A renormalized lower bound for the XXZ chain with three-spin hopping

Each site n ∈ ℤ has a spin ½, with Pauli matrices Xₙ, Yₙ, Zₙ, and

H = Σₙ [XₙXₙ₊₁ + YₙYₙ₊₁ + 0.5 (XₙZₙ₊₁Xₙ₊₂ + YₙZₙ₊₁Yₙ₊₂) − ZₙZₙ₊₁].

Bound the ground-state energy per site, e, by consistent marginals that a matrix-product tensor compresses.

Bounds are rounded outwards (lower ones down, upper ones up). Gaps come from the printed numbers.

Turning every second spin by π about z makes the summand −XₙXₙ₊₁ − YₙYₙ₊₁ + 0.5 (XₙZₙ₊₁Xₙ₊₂ + YₙZₙ₊₁Yₙ₊₂) − ZₙZₙ₊₁, and all below is in that frame. Take the matrix-product state with A(↑) = [[3, −2], [2, 0]] and A(↓) = [[5, 1], [−1, 4]]. On the entries 11, 12, 22 of a symmetric M, its transfer map M → ΣAMAᵀ is [[34, −2, 5], [1, 15, 4], [5, −8, 16]], with leading eigenvalue 34.93. Contracting with the left and right fixed points [[0.817, −0.078], [−0.078, 0.183]] and [[0.817, 0.078], [0.078, 0.183]] (shown rounded) gives ⟨XₙXₙ₊₁⟩ = 0.54548, ⟨YₙYₙ₊₁⟩ = 0.29595, ⟨XₙZₙ₊₁Xₙ₊₂⟩ = −0.43790, ⟨YₙZₙ₊₁Yₙ₊₂⟩ = −0.14403 and ⟨ZₙZₙ₊₁⟩ = 0.14151, so e ≤ −1.2739. Bond dimension χ = 48 gives e ≤ −1.2873. The best product state found has −1.1925, which puts the correlation energy at about 0.0948. Gaps to −1.2873, in brackets below, are fractions of that.

Minimizing the energy over density matrices of a window whose left and right marginals agree gives e ≥ −1.667 on 3 sites (401%), −1.50001 on 4 (224%), −1.40001 on 5 (119%), −1.341 on 6 (57%), −1.330 on 7 (45%) and −1.329 on 8 (44%), the last in 20 s.

Beyond six sites, keep only ω = (1⊗W⊗1)ρ(1⊗W⊗1)ᵀ, of side 4χ², where W sends the inner spins to the product of their matrices: ↑↑ → [[5, −6], [6, −4]], ↑↓ → [[17, −5], [10, 2]], ↓↑ → [[17, −10], [5, 2]], ↓↓ → [[24, 9], [−9, 15]], and so on. If R and L multiply in one more spin's matrix on the right and on the left, the next length's ω′ ⪰ 0 has tr_right ω′ = (1⊗R)ω(1⊗R)ᵀ and tr_left ω′ = (L⊗1)ω(L⊗1)ᵀ. The state is also averaged over the rotation by π about z, which the six-site ρ must respect. The true state meets all these conditions whatever the tensor, so each entry below is a lower bound on e. A column ends when it stalls, closes the gap or reaches a preset length.

sites | side of ρ | the tensor above | a χ = 3 tensor with energy −1.2839 | a χ = 4 tensor with energy −1.2853
8 | 256 | −1.329 (44%), 0.2 s | −1.329 (44%), 0.4 s | −1.329 (44%), 3 s
12 | 4096 | −1.309 (23%), 0.2 s | −1.305 (19%), 1 s | −1.305 (19%), 17 s
16 | 65536 | −1.304 (18%), 0.4 s | −1.2970 (10%), 3 s | −1.2966 (9.8%), 26 s
24 | 2²⁴ | −1.302 (16%), 0.6 s | −1.2927 (5.7%), 4 s | −1.2917 (4.6%), 43 s
32 | 2³² | −1.301 (14%), 0.7 s | −1.2916 (4.5%), 6 s | not run

Compression leaves a gap of 0.0043 at best in this table, 9.7 times smaller than the 0.0417 of eight full sites. A random χ = 2 tensor gives −1.335 (50%) on 12 sites. Altogether −1.2916 ≤ e ≤ −1.2873. The lower bound comes from the table's entry for 32 sites and χ = 3, and the upper from the state with χ = 48, by separate certificates that are not printed.

uncertified mean, in the turned frame | optimum on 32 sites, χ = 3 | a trial state of large χ
XₙXₙ₊₁ | 0.4217 | 0.4270
YₙYₙ₊₁ | 0.4216 | 0.4136
XₙZₙ₊₁Xₙ₊₂ | −0.3156 | −0.3132
YₙZₙ₊₁Yₙ₊₂ | −0.3091 | −0.3015
ZₙZₙ₊₁ | 0.1359 | 0.1394